The best order of 7 unequal ions in a linear harmonic trap

7 classical particles move on the x axis: 2 of kind A (charge q = 1, trap energy 0.5x²), 4 of kind B (charge q = 4, trap energy 2x²) and 1 of kind C (charge q = 9, trap energy 4.5x²). A pair at distance r adds qq′/r. Find the order in the ground state, and enclose its energy E₀.

Bounds, including the cost of other orders, are rounded outwards (lower ones down, upper ones up) after allowing for numerical error, which can move even a round value, and the closest rival's energy is rounded down and its slack up. Percentages come from the printed bounds.

Clusters first. Write each trap energy as kx²/2. The k total 27, so Lagrange's identity bounds the trap energy below by Σ_pairs kk′r²/54, and each pair can be minimized alone.
pair | number | energy | best r | minimum
AA | 1 | (1/54)r² + 1/r | 3 | 0.5000
AB | 8 | (2/27)r² + 4/r | 3 | 2.0000
AC | 2 | (1/6)r² + 9/r | 3 | 4.5000
BB | 6 | (8/27)r² + 16/r | 3 | 8.0000
BC | 4 | (2/3)r² + 36/r | 3 | 18.0000
So E₀ ≥ 145.49. The sum of a triple's three such pair energies has the minimum (certified as below) ABA 4.768 (×4), ACA 9.800 (×1), ABB 12.855 (×12), ACB 25.555 (×8), BBB 26.777 (×4), BCB 47.739 (×6). Each pair lies in 5 triples, and dividing the total by 5 gives E₀ ≥ 156.22. The 35 clusters of 4, divided by 10, give 165.97. The 21 clusters of 5, divided by 10, give 173.93.

In a fixed order each pair energy is convex in x′ − x, so it lies above its tangent at trial positions, a constant force qq′/r². The particles then decouple. With G the net force on one from the others, minimizing kx²/2 − Gx gives E ≥ E_trial − Σ (kx − G)²/(2k) for that whole order. Take ABBCBBA at −4.1, −2.9, −1.6, 0, 1.6, 2.9, 4.1. For each later particle, a row gives the distance, the pair energy and the force on that particle.
A₁ | 1.2, 3.333, 2.778 | 2.5, 1.6, 0.64 | 4.1, 2.195, 0.535 | 5.7, 0.702, 0.123 | 7, 0.571, 0.082 | 8.2, 0.122, 0.015
B₂ | 1.3, 12.308, 9.467 | 2.9, 12.414, 4.281 | 4.5, 3.556, 0.79 | 5.8, 2.759, 0.476 | 7, 0.571, 0.082
B₃ | 1.6, 22.5, 14.063 | 3.2, 5, 1.563 | 4.5, 3.556, 0.79 | 5.7, 0.702, 0.123
C₄ | 1.6, 22.5, 14.063 | 2.9, 12.414, 4.281 | 4.1, 2.195, 0.535
B₅ | 1.3, 12.308, 9.467 | 2.5, 1.6, 0.64
B₆ | 1.2, 3.333, 2.778
particle | G | kx | slack
A₁ | −4.173 | −4.1 | 0.0027
B₂ | −12.318 | −11.6 | 0.064
B₃ | −6.432 | −6.4 | 0.00013
C₄ | 0 | 0 | 0
B₅ | 6.432 | 6.4 | 0.00013
B₆ | 12.318 | 11.6 | 0.064
A₇ | 4.173 | 4.1 | 0.0027
The rows' pair energies sum to 8.523 + 31.608 + 31.758 + 37.109 + 13.908 + 3.333, and the trap adds 60.690. The minimum for ABBCBBA is therefore in [186.79, 186.93].

trial for ABBCBBA | lower | upper | gap/E₀
equal spacing 1.4 from −4.2, matched to the equilibrium | 174 | 189 | 8.0%
equilibrium rounded to 0.1 | 186.79 | 186.93 | 0.075%
equilibrium rounded to 0.01 | 186.883 | 186.894 | 0.0059%
equilibrium rounded to 0.001 | 186.892893 | 186.892912 | 1.0×10⁻⁵%
Measured from the final upper bound, the cluster bounds leave 22%, 16%, 11% and 6.9%.

The closest rival, AABBCBB, taken at −4.31, −3.59, −2.58, −1.32, 0.28, 1.92, 3.33, has the unbalanced forces −0.002, 0.005, −0.15, 0.255, −0.283, 0.206, −0.052, so it can't go below its energy less its slack, 187.480 − 0.022 = 187.458. Certifying all 54 orders (up to reflection) at their equilibria, in interval arithmetic, took 0.09 s. The table has the lowest 14 and the highest two.
rank | order | spacings | E, at least
1 | ABBCBBA | 1.20, 1.33, 1.62, 1.62, 1.33, 1.20 | 186.892909
2 | AABBCBB | 0.72, 1.01, 1.27, 1.59, 1.65, 1.41 | 187.478
3 | ABBBCBA | 1.19, 1.30, 1.19, 1.57, 1.78, 1.22 | 187.665
4 | AABCBBB | 0.73, 1.03, 1.71, 1.57, 1.21, 1.38 | 187.803
5 | ABBCBAB | 1.20, 1.33, 1.61, 1.60, 0.88, 0.93 | 187.89
6 | ABBCABB | 1.20, 1.32, 1.61, 1.16, 0.85, 1.38 | 188.05
7 | ABABCBB | 1.18, 0.88, 0.84, 1.58, 1.65, 1.40 | 188.10
8 | ABBACBB | 1.19, 1.30, 0.83, 1.15, 1.64, 1.40 | 188.16
9 | ABACBBB | 1.20, 0.93, 1.23, 1.57, 1.21, 1.37 | 188.22
10 | ABBBCAB | 1.19, 1.30, 1.19, 1.57, 1.28, 0.99 | 188.47
11 | ABCBBAB | 1.22, 1.78, 1.57, 1.18, 0.86, 0.92 | 188.70
12 | AABBBCB | 0.72, 1.00, 1.24, 1.17, 1.57, 1.88 | 188.71
13 | BABCBAB | 0.93, 0.88, 1.60, 1.60, 0.88, 0.93 | 188.90
14 | ABCABBB | 1.22, 1.78, 1.13, 0.80, 1.19, 1.37 | 188.95
53 | BBAABBC | 1.33, 0.75, 0.44, 0.72, 1.12, 1.62 | 194.71
54 | BBBAABC | 1.35, 1.16, 0.72, 0.43, 0.73, 1.60 | 194.88
The first equilibrium's energy is at most 186.892910. So 186.892909 ≤ E₀ ≤ 186.892910, and the ground state is ABBCBBA. Any inequivalent order costs at least 0.58 more, about 0.31% of E₀.